CH₃ torsion in 4-ethylpyridine: the A–E splitting

The CH₃ group of 4-ethylpyridine (SMILES CCc1ccncc1), with the dihedral C–C–C–C near 90°, turns about its C–C bond. In cm⁻¹, on 2π-periodic functions,

H = −5.36 d²/dφ² + V, V = 1202(1 − cos 3φ)/2 + 8(1 − cos 6φ)/2.

V was fitted to MP2/def2-TZVP energies along a relaxed scan, and F = 5.36 comes from the reduced moment of inertia; the rounded numbers define H.

H mixes the waves exp(imφ) only within a class of m modulo 3. Let E_A and E_E be the lowest levels for m ≡ 0 and m ≡ 1, and bound δ = E_E − E_A. All claims are about this model, not about experiment.

Bounds, including derived ones, are rounded outwards (lower ones down, upper ones up). Widths, ratios and the difference of two Ritz values come from the printed numbers.

With c = cos 3φ, V = 609 − 601c − 8c² ≥ 0. The positive function exp(bc) has local energy Hψ/ψ = V + 48.24(bc − b²(1 − c²)). At b = 2.4 that is 331.1376 − 485.224c + 269.8624c², least at c = 0.899, so by Barta's inequality both levels are at least 113.02.

In plane waves the diagonal is 5.36m² + 605, and m is coupled to m ± 3 by −300.5 and to m ± 6 by −2. For E_E keep the 5 waves m = −5, −2, 1, 4, 7, whose diagonal entries are 739, 626.44, 610.36, 690.76, 867.64. The lowest eigenvector of this block is about (0.277, 0.553, 0.627, 0.438, 0.181), and gives E_E ≤ 133.9.

Since V ≥ 0 and E_E ≤ 133.9, on the omitted waves H − E_E is at least the diagonal matrix 5.36m² − 133.9, which is 209.14 at m = −8, 402.1 at m = 10, 514.66 at m = −11 and 771.94 at m = 13, and larger beyond. Eliminating them (a Schur complement) therefore takes at most Σₘ H_am H_mb/(5.36m² − 133.9) from the block, as a matrix in a and b. The corners lose 300.5²/209.14 + 2²/514.66 = 431.78 at m = −5 and 300.5²/402.1 + 2²/771.94 = 224.58 at m = 7; the off-diagonal entries beside them lose 2.87 and 1.49, and the diagonal loses 0.0191 at m = −2 and 0.00995 at m = 4. With 41.2 subtracted from its diagonal, the lowered block has the positive pivots 266.0, 239.3, 186.0, 155.7, 3.6. So E_E ≥ 41.2.

Keeping more waves of least |m| in each class gives (fewer than 3 do not bound δ, and are left out):

waves | E_A | E_E | δ | width/final δ | time
3 | ≤ 202.6 | ≤ 206.9 | no bound | – | 2 ms
5 | [82.5, 131.8] | [41.2, 133.9] | [−91, 52] | 2.9×10⁷ | 20 ms
7 | [117.4, 120.0] | [116.5, 120.4] | [−3.5, 3.0] | 1300000 | 30 ms
9 | [118.637, 118.735] | [118.60, 118.78] | [−0.14, 0.15] | 59000 | 50 ms
11 | [118.6715, 118.6740] | [118.6708, 118.6755] | [−0.0032, 0.0040] | 1500 | 70 ms
13 | [118.672199, 118.672235] | [118.672194, 118.672274] | [−5×10⁻⁵, 8×10⁻⁵] | 26 | 80 ms
15 | [118.67220702, 118.67220736] | [118.67221186, 118.67221273] | [4.5×10⁻⁶, 5.8×10⁻⁶] | 0.26 | 100 ms
17 | [118.6722070758, 118.6722070781] | [118.6722120135, 118.6722120199] | [4.9354×10⁻⁶, 4.9441×10⁻⁶] | 0.0018 | 200 ms
19 | [118.672207076171, 118.672207076182] | [118.672212014429, 118.672212014462] | [4.938247×10⁻⁶, 4.938291×10⁻⁶] | 8.9×10⁻⁶ | 200 ms

With 3 waves the omitted floor, 192.96 at |m| = 6, is not above the rounded upper bound 202.6, so E_A has no Schur bound. Barta's bound misses E_A by 5.7, or 1200000 times δ, and the Schur bound overtakes it with 7 waves. The two levels' brackets separate with 15 waves. The difference of two Ritz values is no bound: with 13 waves it is 3.9×10⁻⁵. For 4-ethylpyridine the splitting is 148.04 to 148.05 kHz, 9.21×10⁻⁷ of the free rotor's value 5.36 cm⁻¹.

Changing one thing at a time:

change | waves | E_A | δ | lower end/4.938247×10⁻⁶
CD₃ (F = 2.72) | 25 | [85.229, 85.230] | [1.287×10⁻⁹, 1.288×10⁻⁹] | 0.000261
CT₃ (F = 1.84) | 29 | [70.346, 70.347] | [2.697×10⁻¹², 2.698×10⁻¹²] | 5.46×10⁻⁷
cos 6φ term dropped | 19 | [117.30, 117.31] | [5.24025×10⁻⁶, 5.24029×10⁻⁶] | 1.06
coefficient 1202 lowered to 1000 | 17 | [108.19, 108.20] | [2.468×10⁻⁵, 2.469×10⁻⁵] | 5.00
coefficient 1202 raised to 1400 | 21 | [128.13, 128.14] | [1.145×10⁻⁶, 1.146×10⁻⁶] | 0.232

Without the term in cos 6φ H is Mathieu's operator with q = 1202/48.24 ≈ 24.9171. The deep-well formula 289.44·√(2/π)·q^(3/4)·exp(−4√q) gives 5.488×10⁻⁶, which is 1.05 times the certified 5.24025×10⁻⁶.

Gaps and ratios use the printed bounds unless stated. Intermediate decimals and uncertified values are each rounded from full precision. The final splitting is the row with 19 waves.